Handy–Bessis bounds for a linear rotor in the potential −8 cos θ − cos³θ + cos⁶θ, with M = 0

A linear rigid rotor at an angle θ to a field has H = J² + V, with V = −8 cos θ − cos³θ + cos⁶θ, in units of its rotational constant. Its angular momentum about the field is M = 0, and J is not truncated. Bound the lowest level of this sector, E₀.

Bounds, including derived ones, are rounded outwards (lower ones down, upper ones up). Widths and widening factors come from the printed numbers.

Let z = cos θ, with a prime for d/dz. The lowest state has no node, so μₜ = ∫zᵗψ dz are the moments of a positive measure. For a test function h, (H − E)h = R with
  R = (z² − 1)h″ + 2zh′ + (z⁶ − z³ − 8z − E)h.
At E = E₀, ∫Rψ dz = 0. Taking h = zᵗ gives
  μₜ₊₆ − μₜ₊₃ − 8μₜ₊₁ + [t(t + 1) − E]μₜ − t(t − 1)μₜ₋₂ = 0
With μ₀ = 1, in terms of E, μ₁, μ₂, μ₃, μ₄ and μ₅,
  μ₆ = E + 8μ₁ + μ₃
  μ₇ = −2μ₁ + Eμ₁ + 8μ₂ + μ₄
  μ₈ = 2 − 6μ₂ + Eμ₂ + 8μ₃ + μ₅
  μ₉ = E + 14μ₁ − 11μ₃ + Eμ₃ + 8μ₄

Their Hankel matrix must be positive, also when weighted by 1 − z². For instance,
  μ₄μ₆ − μ₅² = Eμ₄ + 8μ₁μ₄ + μ₃μ₄ − μ₅² ≥ 0
Where that fails, some h has R > 0, which the integral above forbids at E₀. At E = −5.5,
  h = z² + 0.5
  h′ = 2z
  h″ = 2
  R = z⁸ + 0.5z⁶ − z⁵ − 8.5z³ + 11.5z² − 4z + 0.75
R is positive for −1 < z < 1. As h > 0 too, the local energy E + R/h exceeds E, and E₀ > −5.5 (Barta).
At E = −4.74,
  h = z⁴ + 4z³ + 7z² + 6.6z + 3.05
  h′ = 4z³ + 12z² + 14z + 6.6
  h″ = 12z² + 24z + 14
  R = z¹⁰ + 4z⁹ + 7z⁸ + 5.6z⁷ − 0.95z⁶ − 15z⁵ − 13.86z⁴ + 7.91z³ + 10.38z² − 3.916z + 0.457
R is positive for −1 < z < 1, with minimum 0.063 at z ≈ 0.850. Also h > 0, so E₀ > −4.74.
At E = −3,
  h = −z² − 1.3z
  h′ = −2z − 1.3
  h″ = −2
  R = −z⁸ − 1.3z⁷ + z⁵ + 1.3z⁴ + 8z³ + 1.4z² − 6.5z + 2
R is positive for −1 < z < 1, with minimum 0.15 at z ≈ 0.443. Here h changes sign at z = 0. Kept only where h < 0, so that hR < 0, the test function is a trial state of energy below E, so E₀ < −3.
At E = −4.58,
  h = −z⁴ − 10z³ − 14z² − 14.6z − 5.4
  h′ = −4z³ − 30z² − 28z − 14.6
  h″ = −12z² − 60z − 28
  R = −z¹⁰ − 10z⁹ − 14z⁸ − 13.6z⁷ + 4.6z⁶ + 22z⁵ + 70.02z⁴ − 48.4z³ − 19.32z² + 7.132z + 3.268
R is positive for −1 < z < 1, with minimum 0.41 at z ≈ 0.606. Here h changes sign at z ≈ −0.554, so E₀ < −4.58.
The table has the best bounds found as more moments are used, each with an exactly checked h. Diagonalization guides the search for E. The interval's width is relative to the first excitation energy in this sector, E₁ − E₀ ≈ 6.94.

moments up to | matrix size | E₀ | width | seconds
z⁶ | 4 | [−8.1, 10.1] | 2.6 | 0.02
z⁸ | 5 | [−5.3, −3.3] | 0.29 | 0.03
z¹⁰ | 6 | [−4.723, −4.61] | 0.016 | 0.03
z¹² | 7 | [−4.695, −4.662] | 0.0048 | 0.04
z¹⁴ | 8 | [−4.6796, −4.6781] | 2.2×10⁻⁴ | 0.04
z¹⁶ | 9 | [−4.678842, −4.678776] | 9.5×10⁻⁶ | 0.05
z²⁰ | 11 | [−4.67880693, −4.67880669] | 3.5×10⁻⁸ | 0.08

With moments up to z¹⁰: leaving out the matrix weighted by 1 − z² widens the interval to [−4.723, −3.6], by a factor of 9.9.

E₀ is concave in the coefficient of z³ in V, with slope ⟨z³⟩. The same method gives E₀ ≥ −4.8369286 at −1.3 and E₀ ≥ −4.5226854 at −0.7. The chords to E₀ ≤ −4.67880669 at −1 put ⟨z³⟩ in [0.5204, 0.5271], and diagonalization gives 0.5238.

Let E* be the lowest level for M = 1. With test functions (1 − z²)^(1/2) h,
  R = (z² − 1)h″ + 4zh′ + (z⁶ − z³ − 8z + 2 − E)h
  μₜ₊₆ − μₜ₊₃ − 8μₜ₊₁ + [(t + 1)(t + 2) − E]μₜ − t(t − 1)μₜ₋₂ = 0
  μ₆ = −2 + E + 8μ₁ + μ₃
  μ₇ = −6μ₁ + Eμ₁ + 8μ₂ + μ₄
  μ₈ = 2 − 12μ₂ + Eμ₂ + 8μ₃ + μ₅
At E = −0.62,
  h = z⁴ + 3z³ + 6.6z² + 8.8z + 5.07
  h′ = 4z³ + 9z² + 13.2z + 8.8
  h″ = 12z² + 18z + 13.2
  R = z¹⁰ + 3z⁹ + 6.6z⁸ + 7.8z⁷ + 2.07z⁶ − 14.6z⁵ − 2.18z⁴ + 3.99z³ + 0.892z² − 0.304z + 0.0834
R is positive for −1 < z < 1, with minimum 0.065 at z ≈ 0.106. Also h > 0, so E* > −0.62.
At E = −0.5,
  h = −z⁴ − 30z³ − 56z² − 77z − 42.2
  h′ = −4z³ − 90z² − 112z − 77
  h″ = −12z² − 180z − 112
  R = −z¹⁰ − 30z⁹ − 56z⁸ − 76z⁷ − 12.2z⁶ + 64z⁵ + 286.5z⁴ − 124.8z³ − 72z² + 17.1z + 6.5
R is positive for −1 < z < 1, with minimum 0.29 at z ≈ 0.501. Here h changes sign at z ≈ −0.834, so E* < −0.5.
Moments up to z²⁰ put E* in [−0.58536999, −0.58536985], and E* − E₀ in [4.09343670, 4.09343708].